CH₃ torsion in dichlorofluoro(methyl)silane: the A–E splitting

The CH₃ group of dichlorofluoro(methyl)silane (SMILES C[Si](F)(Cl)Cl) turns about its C–Si bond. In cm⁻¹, on 2π-periodic functions,

H = −5.29 d²/dφ² + V, V = 572(1 − cos 3φ)/2 + (1 − cos 6φ)/2.

V was fitted to MP2/def2-TZVP energies along a relaxed scan, and F = 5.29 comes from the reduced moment of inertia; the rounded numbers define H.

H mixes the waves exp(imφ) only within a class of m modulo 3. Let E_A and E_E be the lowest levels for m ≡ 0 and m ≡ 1, and bound δ = E_E − E_A. All claims are about this model, not about experiment.

Bounds, including derived ones, are rounded outwards (lower ones down, upper ones up). Widths, ratios and the difference of two Ritz values come from the printed numbers.

With c = cos 3φ, V = 287 − 286c − c² ≥ 0. The positive function exp(bc) has local energy Hψ/ψ = V + 47.61(bc − b²(1 − c²)). At b = 1.6 that is 165.1184 − 209.824c + 120.8816c², least at c = 0.868, so by Barta's inequality both levels are at least 74.06.

In plane waves the diagonal is 5.29m² + 286.5, and m is coupled to m ± 3 by −143 and to m ± 6 by −0.25. For E_E keep the 5 waves m = −5, −2, 1, 4, 7, whose diagonal entries are 418.75, 307.66, 291.79, 371.14, 545.71. The lowest eigenvector of this block is about (0.247, 0.579, 0.662, 0.389, 0.120), and gives E_E ≤ 82.81.

Since V ≥ 0 and E_E ≤ 82.9, on the omitted waves H − E_E is at least the diagonal matrix 5.29m² − 82.9, which is 255.66 at m = −8, 446.1 at m = 10, 557.19 at m = −11 and 811.11 at m = 13, and larger beyond. Eliminating them (a Schur complement) therefore takes at most Σₘ H_am H_mb/(5.29m² − 82.9) from the block, as a matrix in a and b. The corners lose 143²/255.66 + 0.25²/557.19 = 79.985 at m = −5 and 143²/446.1 + 0.25²/811.11 = 45.840 at m = 7; the off-diagonal entries beside them lose 0.140 and 0.0801, and the diagonal loses 0.000244 at m = −2 and 0.000140 at m = 4. With 75.70 subtracted from its diagonal, the lowered block has the positive pivots 263.1, 154.1, 83.12, 48.61, 0.46. So E_E ≥ 75.70.

Keeping more waves of least |m| in each class gives:

waves | E_A | E_E | δ | width/final δ | time
1 | ≤ 286.5 | ≤ 291.8 | no bound | – | 4 ms
3 | [−38, 107] | [−635, 110] | [−742, 148] | 690000 | 9 ms
5 | [77.60, 81.93] | [75.70, 82.81] | [−7, 6] | 10000 | 20 ms
7 | [79.60, 79.73] | [79.57, 79.80] | [−0.16, 0.20] | 280 | 40 ms
9 | [79.6446, 79.6464] | [79.6454, 79.6494] | [−0.0010, 0.0048] | 4.5 | 100 ms
11 | [79.644999, 79.645013] | [79.646292, 79.646329] | [0.001279, 0.001330] | 0.039 | 90 ms
13 | [79.645001809, 79.645001864] | [79.64629812, 79.64629831] | [0.00129625, 0.00129651] | 0.00020 | 100 ms
15 | [79.645001815, 79.645001816] | [79.646298143, 79.646298145] | [0.001296327, 0.001296330] | 2.3×10⁻⁶ | 100 ms

With 1 wave the omitted floor, 47.61 at |m| = 3, is not above the rounded upper bound 286.5, so E_A has no Schur bound. Barta's bound misses E_A by 5.6, or 4300 times δ, and the Schur bound overtakes it with 5 waves. The two levels' brackets separate with 11 waves. The difference of two Ritz values is no bound: with 9 waves it is 0.0030. For dichlorofluoro(methyl)silane the splitting is 38.862 to 38.863 MHz, 0.000245 of the free rotor's value 5.29 cm⁻¹.

Changing one thing at a time:

change | waves | E_A | δ | lower end/0.001296327
CD₃ (F = 2.68) | 19 | [57.355, 57.356] | [4.045×10⁻⁶, 4.046×10⁻⁶] | 0.00312
CT₃ (F = 1.81) | 21 | [47.371, 47.372] | [5.393×10⁻⁸, 5.394×10⁻⁸] | 4.16×10⁻⁵
cos 6φ term dropped | 15 | [79.414, 79.415] | [0.00130798, 0.00130799] | 1.01
coefficient 572 lowered to 490 | 13 | [73.503, 73.504] | [0.003220, 0.003221] | 2.48
coefficient 572 raised to 660 | 15 | [85.762, 85.763] | [0.0005188, 0.0005189] | 0.400

Without the term in cos 6φ H is Mathieu's operator with q = 572/47.61 ≈ 12.0143. The deep-well formula 285.66·√(2/π)·q^(3/4)·exp(−4√q) gives 0.001400, which is 1.07 times the certified 0.00130798.

Gaps and ratios use the printed bounds unless stated. Intermediate decimals and uncertified values are each rounded from full precision. The final splitting is the row with 15 waves.